A renormalized lower bound for the XYZ chain in a field

Each site n ∈ ℤ has a spin ½, with Pauli matrices Xₙ, Yₙ, Zₙ, and

H = Σₙ [XₙXₙ₊₁ + 0.5 YₙYₙ₊₁ − 0.25 ZₙZₙ₊₁ − 0.5 Zₙ].

Bound the ground-state energy per site, e, by consistent marginals that a matrix-product tensor compresses.

Bounds are rounded outwards (lower ones down, upper ones up). Gaps come from the printed numbers.

Turning every second spin by π about z makes the summand −XₙXₙ₊₁ − 0.5 (YₙYₙ₊₁ + Zₙ) − 0.25 ZₙZₙ₊₁, and all below is in that frame. Take the matrix-product state with A(↑) = [[25, 4], [−4, 11]] and A(↓) = [[−18, 5], [−5, 2]]. On the entries 11, 12, 22 of a symmetric M, its transfer map M → ΣAMAᵀ is [[949, 20, 41], [−10, 198, 54], [41, −108, 125]], with leading eigenvalue 950.89. Contracting with the left and right fixed points [[0.952, 0.009], [0.009, 0.048]] and [[0.952, −0.009], [−0.009, 0.048]] (shown rounded) gives ⟨XₙXₙ₊₁⟩ = 0.8887, ⟨YₙYₙ₊₁⟩ = 0.0898, ⟨ZₙZₙ₊₁⟩ = 0.0165 and ⟨Zₙ⟩ = 0.3075, so e ≤ −1.0914. Bond dimension χ = 16 gives e ≤ −1.091522. The best product state found has −1.083333, which puts the correlation energy at about 0.008189. Gaps to −1.091522, in brackets below, are fractions of that.

Minimizing the energy over density matrices of a window whose left and right marginals agree gives e ≥ −1.25001 on 2 sites (19×), −1.144 on 3 (641%), −1.104 on 4 (152%), −1.0936 on 5 (25%), −1.0936 on 6 (25%), −1.09248 on 7 (12%) and −1.09170 on 8 (2.2%), the last in 9 s.

Beyond six sites, keep only ω = (1⊗W⊗1)ρ(1⊗W⊗1)ᵀ, of side 4χ², where W sends the inner spins to the product of their matrices: ↑↑ → [[609, 144], [−144, 105]], ↑↓ → [[−470, 133], [17, 2]], ↓↑ → [[−470, −17], [−133, 2]], ↓↓ → [[299, −80], [80, −21]], and so on. If R and L multiply in one more spin's matrix on the right and on the left, the next length's ω′ ⪰ 0 has tr_right ω′ = (1⊗R)ω(1⊗R)ᵀ and tr_left ω′ = (L⊗1)ω(L⊗1)ᵀ. The state is also averaged over the rotation by π about z, which the six-site ρ must respect. The true state meets all these conditions whatever the tensor, so each entry below is a lower bound on e. A column ends when it stalls, closes the gap or grows costly.

sites | side of ρ | the tensor above | a χ = 3 tensor with energy −1.091521 | a χ = 4 tensor with energy −1.091522
8 | 256 | −1.09182 (3.6%), 0.1 s | −1.09171 (2.3%), 0.3 s | −1.09170 (2.2%), 2 s
12 | 4096 | −1.09168 (1.9%), 0.1 s | −1.091532 (0.12%), 0.8 s | −1.091531 (0.11%), 8 s
16 | 65536 | −1.09168 (1.9%), 0.2 s | −1.091526 (0.049%), 2 s | −1.091524 (0.024%), 15 s
24 | 2²⁴ | not run | −1.091526 (0.049%), 3 s | not run
32 | 2³² | not run | −1.091526 (0.049%), 5 s | not run

Compression leaves a gap of 0.000002 at best in this table, 89 times smaller than the 0.000178 of eight full sites. A random χ = 2 tensor gives −1.09219 (8.2%) on 12 sites. Altogether −1.091524 ≤ e ≤ −1.091522. The lower bound comes from the table's entry for 16 sites and χ = 4, and the upper from the state with χ = 16, by separate certificates that are not printed.

uncertified mean, in the turned frame | optimum on 16 sites, χ = 4 | a trial state of large χ
XₙXₙ₊₁ | 0.8883 | 0.8883
YₙYₙ₊₁ | 0.0994 | 0.0994
ZₙZₙ₊₁ | 0.0061 | 0.0061
Zₙ | 0.3039 | 0.3039